The mixture A₄B in a one-dimensional trap, with Gaussian forces

Four bosons A of mass 1 and one particle B of mass 4 move in ℝ, each with p²/2m + ½mx² (ħ = ω = 1). A pair at distance r has V = 0.5 exp(−r²/4) for AA and V = −exp(−r²/4) for AB. E is the ground-state energy.

Bounds, including those on the pairs' levels, are rounded outwards (lower ones down, upper ones up). The gap and percentages come from the printed numbers.

The total mass is 4 + 4 = 8. Post's identity makes H − 1/2 a sum of pair terms ½wp² + ½kr² + V, with k = mm′/8 and w = (m + m′)²/(8mm′). Bazley's projection certifies their levels.
pair | number | k | w | √(wk) | first order | level ≥
AA | 6 | 1/8 | 1/2 | 0.2500 | 0.1250 + 0.4082 | 0.5046
AB | 4 | 1/2 | 25/32 | 0.6250 | 0.3125 − 0.8729 | −0.5748
So E ≥ 0.5 + 6 × 0.5046 − 4 × 0.5748 = 1.2284.

The internal kinetic energy of A₄ can be reshared, since any normalized mix of pᵢ − P/N, pⱼ − P′/N′ and two species' relative momentum is conjugate to r, with P and P′ their total momenta. A share s from N bosons of total mass M gives like pairs w = 4s/M, and n unlike pairs √w = Σ√(s(N − 1)²/Mn) + √((M + M′)²/8MM′n). A gives 0.12 (was 1/2) to AA and 0.88 (was 1/2) to AB (0.20 s to optimize).
pair | w, rounded down | √(wk) | first order | level ≥
AA | 0.12 × 1 ≥ 0.12000 | 0.12247 | 0.0612 + 0.4481 | 0.4733
AB | [√(0.88 × 9/16) + √(1/8)]² ≥ 1.1174 | 0.74746 | 0.3737 − 0.8532 | −0.4949
Now E ≥ 0.5 + 6 × 0.4733 − 4 × 0.4949 = 1.3602.

From above take exp(−½Σar²), with a = 0.065 for AA and 0.65 for AB. A pair has ⟨r²⟩ = (1/2)R and ⟨exp(−r²/4)⟩ = (1 + R/4)^(−1/2), where R is its resistance in a network of conductances a. Modes within A have stiffness 4 × 0.065 + 1 × 0.65 = 0.91. Energies are rounded up.
pair | R | (1/4)a(1/m + 1/m′) | (1/4)kR | ⟨V⟩ | all such pairs
AA | 2/0.91 ≈ 2.198 | 0.0325 | 0.0687 | 0.4017 | 3.0174
AB | (3/4)/0.91 + 1/2.600 ≈ 1.2088 | 0.2032 | 0.1511 | −0.8763 | −2.0880
With the centre of mass, E ≤ 1.4294.

So 1.3602 ≤ E ≤ 1.4294. The gap 0.0692 is 1.2% of the trial state's Σ|⟨V⟩| = 5.92, and resharing closed 66% of Post's. Gaussians of the unrounded widths overshoot the reshared levels by totals of 0.0645 for AA and 0.0032 for AB, leaving 0.0015 for the trial state's extra kinetic energy and rounding. Attraction wins, as E is below the free 2.5. Without the trap this state has internal energy −0.087 or less, so some of the atoms bind by themselves.

Changing only AB gives:
V for AB | A's share to AB | Post | reshared | upper
exp(−r²/4) | 0.63 | 8.176 | 8.182 | 8.223
−0.5 exp(−r²/4) | 0.86 | 3.016 | 3.112 | 3.170
−2 exp(−r²/4) | 0.91 | −2.401 | −2.200 | −2.109